Density-matrix bounds for the formamidinium ion (H₂NCHNH₂⁺) as the C–N1 bond stretches, (8e, 8o)

The model geometry is planar C2v, with these bond lengths in Å: each C–N 1.31; N1–H1, N2–H4 1.01; N1–H2, N2–H5 1.01; C–H3 1.09. Angles: N2–C–N1 126°, H1–N1–C 120°, H2–N1–C 123°. Dihedral: N2–C–N1–H1 180°. From there C–N1 is set to r = 1.1, 1.31, 1.6, 1.9, 2.2, 2.6 and 3.3 Å, the pieces moving rigidly. At each point H is the Coulomb Hamiltonian of 8 electrons in the 8 natural orbitals of a ¹A′ CASSCF/cc-pVDZ solution, with 8 inner orbitals (7 a′, 1 a″) kept full. This finite model is defined by its integrals in double precision, and its lower bounds say nothing about the continuum.

Orbitals at 1.31 Å (Cs labels; main atomic weights):
1 (a′): σ(C–N1); N1 2p 43%, C 2p 24%, C 2s 19%
2 (a′): σ(C–H3); C 2p 40%, H3 1s 29%
3 (a′): σ(N2–H4); N2 2p 37%, H4 1s 28%, N2 2s 12%
4 (a″): π(C–N2); N2 2p 80%, C 2p 13%
5 (a″): π*(C–N); C 2p 46%, N2 2p 17%, non-valence 27%
6 (a′): σ*(N2–H4); H4 1s 60%, N2 2p 21%
7 (a′): σ*(C–H3); H3 1s 56%, C 2p 22%
8 (a′): σ*(C–N1); C 2p 33%, N1 2p 26%, C 2s 18%

E(r) is H's lowest singlet eigenvalue, in millihartree (mEh) from −149.483 hartree. The correlation energy will mean its depth below the restricted Hartree–Fock solution of H that is reached from Φ, the closed-shell determinant of these orbitals with most weight in that state. How do the lower bounds hold up along this path, and do MP2 or coupled cluster fall below them?

Energy bounds are rounded outwards (lower ones down, upper ones up), and MP2, CCSD and CCSD(T) energies towards E. The bounds' gaps, and the percentages that follow, come from the printed numbers.

⟨H⟩ is linear in the one- and two-electron density matrices (the moments), so its minimum under conditions that every state obeys is a lower bound, here certified in interval arithmetic. The minimizing moments are called the optimum. With annihilators a, occupations n = a†a and their total N, ⟨B†B⟩ ≥ 0 for any linear combination B of monomials aa (D), a†a† (Q) or a†a (G). For aaa (T1) or a†aa (T2), the three-electron terms cancel in ⟨B†B + BB†⟩ ≥ 0. The moments are spin-invariant, and obey the sum rules ⟨X(N − 8)⟩ = ⟨XS_z⟩ = 0 for X = 1 or a†a.

Full CI gives the trial state Ψ (¹A′), which is numerically exact, so the gaps below are the lower bounds' own slack.
r | natural occupations | weight of Φ | correlation energy | E ≤
1.1 Å | 2.00 1.98 1.98 1.98 0.02 0.02 0.02 0.00 | 0.97 | 66.5 | 6.557
1.31 Å | 1.99 1.98 1.98 1.97 0.03 0.02 0.02 0.01 | 0.96 | 75.1 | −75.323
1.6 Å | 1.98 1.98 1.97 1.95 0.05 0.03 0.02 0.02 | 0.94 | 91.9 | −25.448
1.9 Å | 1.98 1.98 1.94 1.92 0.09 0.06 0.02 0.02 | 0.91 | 113 | 51.509
2.2 Å | 1.98 1.98 1.93 1.81 0.19 0.07 0.02 0.02 | 0.86 | 137 | 110.017
2.6 Å | 1.98 1.98 1.93 1.59 0.41 0.07 0.02 0.02 | 0.75 | 176 | 154.675
3.3 Å | 1.98 1.98 1.92 1.22 0.78 0.08 0.02 0.02 | 0.58 | 249 | 179.249

Lower bounds, with each gap as a share of the correlation energy:
r | DQ | DQG | DQG+T1 | DQG+T1+T2
1.1 Å | −125.9 (199%) | 3.77 (4.2%) | 5.954 (0.91%) | 6.475 (0.12%)
1.31 Å | −233.1 (210%) | −79.88 (6.1%) | −76.187 (1.2%) | −75.425 (0.14%)
1.6 Å | −266 (262%) | −33.82 (9.1%) | −26.936 (1.6%) | −25.608 (0.17%)
1.9 Å | −293 (305%) | 40.33 (9.9%) | 49.27 (2.0%) | 51.241 (0.24%)
2.2 Å | −300 (299%) | 96.96 (9.5%) | 107.07 (2.2%) | 109.633 (0.28%)
2.6 Å | −322 (271%) | 140.13 (8.3%) | 151.30 (1.9%) | 154.201 (0.27%)
3.3 Å | −384 (226%) | 164.33 (6.0%) | 176.05 (1.3%) | 178.753 (0.20%)
mean seconds | 0.4 | 0.7 | 1.5 | 9.7

Next is the DQG optimum, uncertified. An eigenvalue is the least value of a condition's mean square over B with coefficients of norm 1 (– if above −10⁻⁵).
r | DQG gap | largest difference from Ψ's occupations | T1 eigenvalue | T2 eigenvalue | gap closed by T1
1.1 Å | 2.787 | 0.0018 | −0.0023 | −0.0049 | 78%
1.31 Å | 4.557 | 0.0032 | −0.0035 | −0.0077 | 81%
1.6 Å | 8.372 | 0.0069 | −0.0061 | −0.011 | 82%
1.9 Å | 11.179 | 0.0097 | −0.0095 | −0.013 | 80%
2.2 Å | 13.057 | 0.012 | −0.012 | −0.017 | 77%
2.6 Å | 14.545 | 0.013 | −0.014 | −0.022 | 77%
3.3 Å | 14.919 | 0.013 | −0.016 | −0.025 | 79%

At 1.31 Å, Ψ has the leading weights |22220000⟩ 0.963, |22202000⟩ 0.011, |20220020⟩ 0.0044 (digits are occupations of that point's natural orbitals, in order). The DQG optimum violates T2, for example on orbitals 3 [σ(N2–H4)], 4 [π(C–N2)], 5 [π*(C–N)] and 6 [σ*(N2–H4)]. Take B₁ = a†₅↓a₆↑a₅↑ and B₂ = a†₃↓a₅↑a₄↑ (braces are anticommutators).
rounded mean of | Ψ | DQG
{B₁†, B₁} = n₅↑(1−n₅↓)n₆↑ + (1−n₅↑)n₅↓(1−n₆↑) = n₅↓ − n₅↑n₅↓ + n₅↑n₆↑ − n₅↓n₆↑ | 0.0013 | 0.0009
{B₂†, B₂} = (1−n₃↓)n₄↑n₅↑ + n₃↓(1−n₄↑)(1−n₅↑) | 0.0003 | 0.0000
{B₁†, B₂} = −[n₅↑ + (1−n₅↑)]a†₃↓a†₆↑a₅↓a₄↑ = −a†₃↓a†₆↑a₅↓a₄↑ | 0.0004 | 0.0014
In the last column B₂ has a mean square of about zero, which by Cauchy–Schwarz leaves no room for such a cross term. For B = B₁ − B₂, ⟨B†B + BB†⟩ = 0.0009 + 0.0000 − 2×0.0014 = −0.0019, against 0.0008 in Ψ. Alone, this 2×2 block gives E ≥ −79.85, closing 0.7% of the gap.

That optimum also violates T1, for example on orbitals 1 [σ(C–N1)], 6 [σ*(N2–H4)], 7 [σ*(C–H3)] and 8 [σ*(C–N1)]. Take B₁ = a₇↑a₆↑a₁↑ and B₂ = a₈↑a₆↑a₁↑.
rounded mean of | Ψ | DQG
{B₁†, B₁} = n₁↑n₆↑n₇↑ + (1−n₁↑)(1−n₆↑)(1−n₇↑) = 1 − n₁↑ − n₆↑ − n₇↑ + n₁↑n₆↑ + n₁↑n₇↑ + n₆↑n₇↑ | 0.0047 | 0.0032
{B₂†, B₂} = n₁↑n₆↑n₈↑ + (1−n₁↑)(1−n₆↑)(1−n₈↑) | 0.0004 | 0.0004
{B₁†, B₂} = [n₁↑n₆↑ − (1−n₁↑)(1−n₆↑)]a†₇↑a₈↑ = −(1 − n₁↑ − n₆↑)a†₇↑a₈↑ | −0.0009 | −0.0026
In the last column the cross term's size exceeds the Cauchy–Schwarz limit √(0.0032×0.0004) = 0.0011. For B = B₁ + B₂, ⟨B†B + BB†⟩ = 0.0032 + 0.0004 − 2×0.0026 = −0.0016, against 0.0033 in Ψ. Alone, this 2×2 block gains next to nothing.

At 3.3 Å, where the DQG gap is largest in mEh, Ψ has the leading weights |22220000⟩ 0.576, |22202000⟩ 0.363, |22020200⟩ 0.018. The DQG optimum violates T2, for example on orbitals 3 [π(C–N2)], 4 [σ(C–N1)], 5 [σ*(C–N1)] and 6 [π*(C–N2)]. Take B₁ = a†₄↓a₅↓a₃↑ and B₂ = a†₄↓a₆↓a₄↑.
rounded mean of | Ψ | DQG
{B₁†, B₁} = n₃↑(1−n₄↓)n₅↓ + (1−n₃↑)n₄↓(1−n₅↓) = n₄↓ − n₃↑n₄↓ + n₃↑n₅↓ − n₄↓n₅↓ | 0.391 | 0.391
{B₂†, B₂} = n₄↑(1−n₄↓)n₆↓ + (1−n₄↑)n₄↓(1−n₆↓) | 0.007 | 0.000
{B₁†, B₂} = [(1−n₄↓) + n₄↓]a†₃↑a†₅↓a₆↓a₄↑ = a†₃↑a†₅↓a₆↓a₄↑ | 0.038 | 0.055
In the last column B₂ has a mean square of about zero, which by Cauchy–Schwarz leaves no room for such a cross term. For B = B₁ − 5B₂, ⟨B†B + BB†⟩ = 0.391 + 25×0.000 − 10×0.055 = −0.159, against 0.186 in Ψ. Alone, this 2×2 block gives E ≥ 164.53, closing 1.3% of the gap.

That optimum also violates T1, for example on orbitals 3 [π(C–N2)], 4 [σ(C–N1)], 5 [σ*(C–N1)] and 6 [π*(C–N2)]. Take B₁ = a₅↑a₃↓a₃↑ and B₂ = a₆↑a₄↓a₃↑.
rounded mean of | Ψ | DQG
{B₁†, B₁} = n₃↑n₃↓n₅↑ + (1−n₃↑)(1−n₃↓)(1−n₅↑) = 1 − n₃↑ − n₃↓ − n₅↑ + n₃↑n₃↓ + n₃↑n₅↑ + n₃↓n₅↑ | 0.388 | 0.384
{B₂†, B₂} = n₃↑n₄↓n₆↑ + (1−n₃↑)(1−n₄↓)(1−n₆↑) | 0.006 | 0.002
{B₁†, B₂} = [n₃↑ + (1−n₃↑)]a†₃↓a†₅↑a₆↑a₄↓ = a†₃↓a†₅↑a₆↑a₄↓ | 0.038 | 0.055
In the last column the cross term's size exceeds the Cauchy–Schwarz limit √(0.384×0.002) = 0.028. For B = B₁ − 5B₂, ⟨B†B + BB†⟩ = 0.384 + 25×0.002 − 10×0.055 = −0.116, against 0.158 in Ψ. Alone, this 2×2 block gives E ≥ 164.43, closing 0.7% of the gap.

MP2, CCSD (iterated from the CISD amplitudes) and CCSD(T) are floating-point values for the same H, on the restricted Hartree–Fock solution that Φ relaxes to. A value below a lower bound is marked with the first rung that shows it. A ? means that the printed bounds do not decide. Unmarked values lie above E.
r | HOMO–LUMO gap (hartree) | MP2 | CCSD | CCSD(T)
1.1 Å | 1.11 | 23.0 | 6.627 | 6.610
1.31 Å | 0.96 | −55.6 | −75.209 | −75.255
1.6 Å | 0.82 | 1.5 | −25.14 | −25.331
1.9 Å | 0.76 | 88.0 | 52.13 | 51.706
2.2 Å | 0.56 | 158.8 | 111.03 | 110.26
2.6 Å | 0.39 | 224.2 | 156.36 | 154.653 ?
3.3 Å | 0.24 | 272.8 | 181.7 | 175.9 < DQG+T1
CCSD(T) is below this H's exact energy at 3.3 Å, by at least 178.753 − 175.9 = 2.853 mEh (1.1% of the correlation energy).

One point's lower bound and another's upper bound enclose E(3.3 Å) − E(1.31 Å), which the trial energies put at 254.572.
conditions | at least | at most | width over that
DQG | 164.33 − (−75.323) = 239.653 | 179.249 − (−79.88) = 259.129 | 7.7%
DQG+T1 | 176.05 − (−75.323) = 251.373 | 179.249 − (−76.187) = 255.436 | 1.6%
DQG+T1+T2 | 178.753 − (−75.323) = 254.076 | 179.249 − (−75.425) = 254.674 | 0.23%
DQG proves that 1.31 Å is the lowest of these points in this orbital space, whereas DQ cannot rule out 1.1 Å, 1.6 Å, 1.9 Å, 2.2 Å, 2.6 Å or 3.3 Å.